A one-dimensional mixture of two Bose gases and one Fermi gas with contact repulsion

Spinless particles fill an infinite line, with ħ = 1, total density 1 and pair potentials λc δ(x − x′). We bound the ground-state energy per particle, E, at λ = 0.02, 0.1, 1 and 10.

Species | Density | Mass | c with A | c with B | c with C
A (boson) | 0.4 | 1 | 4 | 1 | 0
B (boson) | 0.5 | 1 | 1 | 4 | 4
C (fermion) | 0.1 | 2 | 0 | 4 | –

Bounds on E and e(γ) are rounded outwards (lower ones down, upper ones up). Gaps come from the printed numbers.

A Lieb–Liniger gas of density n, inverse mass μ and coupling g has the energy density μn³e(γ)/2, with γ = g/(μn). Here e rises from γ at weak coupling to π²/3, and is enclosed from its integral equation, at the unrounded γ. The lowest state of any symmetry is bosonic, so this is a lower bound for any set of species that share μ and g. Split H into such pieces, where the μ's of those that hold a species add to at most its 1/mass, and the g's of those that hold a pair to at most its λc. The pieces' energies add to a lower bound. Like fermions never meet, so their coupling counts as ∞.

λ | Piece | n | μ | g | γ | e(γ) ≥ | Energy
0.02 | AB | 0.9 | 0.45 | 0.02 | 0.0494 | 0.044883 | 0.007362
0.02 | BC | 0.6 | 0.5 | 0.06 | 0.200 | 0.16462 | 0.008889
0.02 | A | 0.4 | 0.55 | 0.06 | 0.273 | 0.21707 | 0.003820
So E ≥ 0.02007. Unused coupling: BC 0.02.
0.1 | AB | 0.9 | 0.44 | 0.1 | 0.253 | 0.2027 | 0.03251
0.1 | BC | 0.6 | 0.5 | 0.292 | 0.973 | 0.6260 | 0.03380
0.1 | A | 0.4 | 0.56 | 0.3 | 1.34 | 0.7949 | 0.01424
0.1 | B | 0.5 | 0.06 | 0.008 | 0.267 | 0.2128 | 0.00080
So E ≥ 0.0813. Unused coupling: BC 0.108.
1 | AB | 0.9 | 0.49 | 1 | 2.27 | 1.139 | 0.2034
1 | BC | 0.6 | 0.5 | 2.97 | 9.90 | 2.303 | 0.1244
1 | A | 0.4 | 0.51 | 3 | 14.7 | 2.560 | 0.0418
1 | B | 0.5 | 0.01 | 0.03 | 6.00 | 1.918 | 0.0012
So E ≥ 0.370. Unused coupling: BC 1.03.
10 | AB | 0.9 | 1 | 10 | 11.1 | 2.383 | 0.8686
10 | C | 0.1 | 0.5 | ∞ | ∞ | 3.289 | 0.0008
So E ≥ 0.869. Unused coupling: AA 30, BB 30, BC 40.

From above, a group of species shares one Lieb–Liniger wavefunction, with μ averaged over its particles and g over its pairs. Groups that overlap are independent, and add the mean field λc n n′ for each two of their species. Separate domains divide the line; n is then the density inside one, and its energy is weighted by its share.

λ | Group | Domain (share) | n | μ | g | γ | e(γ) ≤ | Energy
0.02 | A | 1 (1) | 0.4 | 1 | 0.08 | 0.200 | 0.1647 | 0.005270
0.02 | B | 1 (1) | 0.5 | 1 | 0.08 | 0.160 | 0.1345 | 0.008406
0.02 | C | 1 (1) | 0.1 | 0.5 | ∞ | ∞ | 3.290 | 0.000823
Mean field adds 0.008000, so E ≤ 0.02250.
0.1 | A | 1 (1) | 0.4 | 1 | 0.4 | 1.00 | 0.6393 | 0.02046
0.1 | B | 1 (1) | 0.5 | 1 | 0.4 | 0.800 | 0.5372 | 0.03358
0.1 | C | 1 (1) | 0.1 | 0.5 | ∞ | ∞ | 3.290 | 0.00082
Mean field adds 0.04000, so E ≤ 0.0949.
1 | A | 1 (0.87) | 40/87 | 1 | 4 | 8.70 | 2.210 | 0.0934
1 | B | 1 (0.87) | 50/87 | 1 | 4 | 6.96 | 2.038 | 0.1683
1 | C | 2 (0.13) | 10/13 | 0.5 | ∞ | ∞ | 3.290 | 0.0487
Mean field adds 0.2299, so E ≤ 0.541.
10 | A | 1 (0.45) | 8/9 | 1 | 40 | 45.0 | 3.017 | 0.4768
10 | C | 1 (0.45) | 2/9 | 0.5 | ∞ | ∞ | 3.290 | 0.0041
10 | B | 2 (0.55) | 10/11 | 1 | 40 | 44.0 | 3.011 | 0.6221
So E ≤ 1.103.

Method | λ = 0.02 | λ = 0.1 | λ = 1 | λ = 10
E ≥, pieces of one species (0.02 s per λ) | 0.01449 | 0.0548 | 0.208 | 0.297
E ≥, pieces of up to two species (0.04 s) | 0.02007 | 0.0813 | 0.370 | 0.869
E ≥, pieces of up to three species (0.04 s) | 0.02007 | 0.0813 | 0.370 | 0.869
E ≤, all independent | 0.02250 | 0.0949 | 0.609 | 4.298
E ≤, one group | 1.56269 | 1.5627 | 1.563 | 1.563
E ≤, all apart | 0.05072 | 0.1765 | 0.794 | 1.417
E ≤, best grouping | 0.02250 | 0.0949 | 0.541 | 1.103
best gap/upper bound | 11% | 14% | 32% | 21%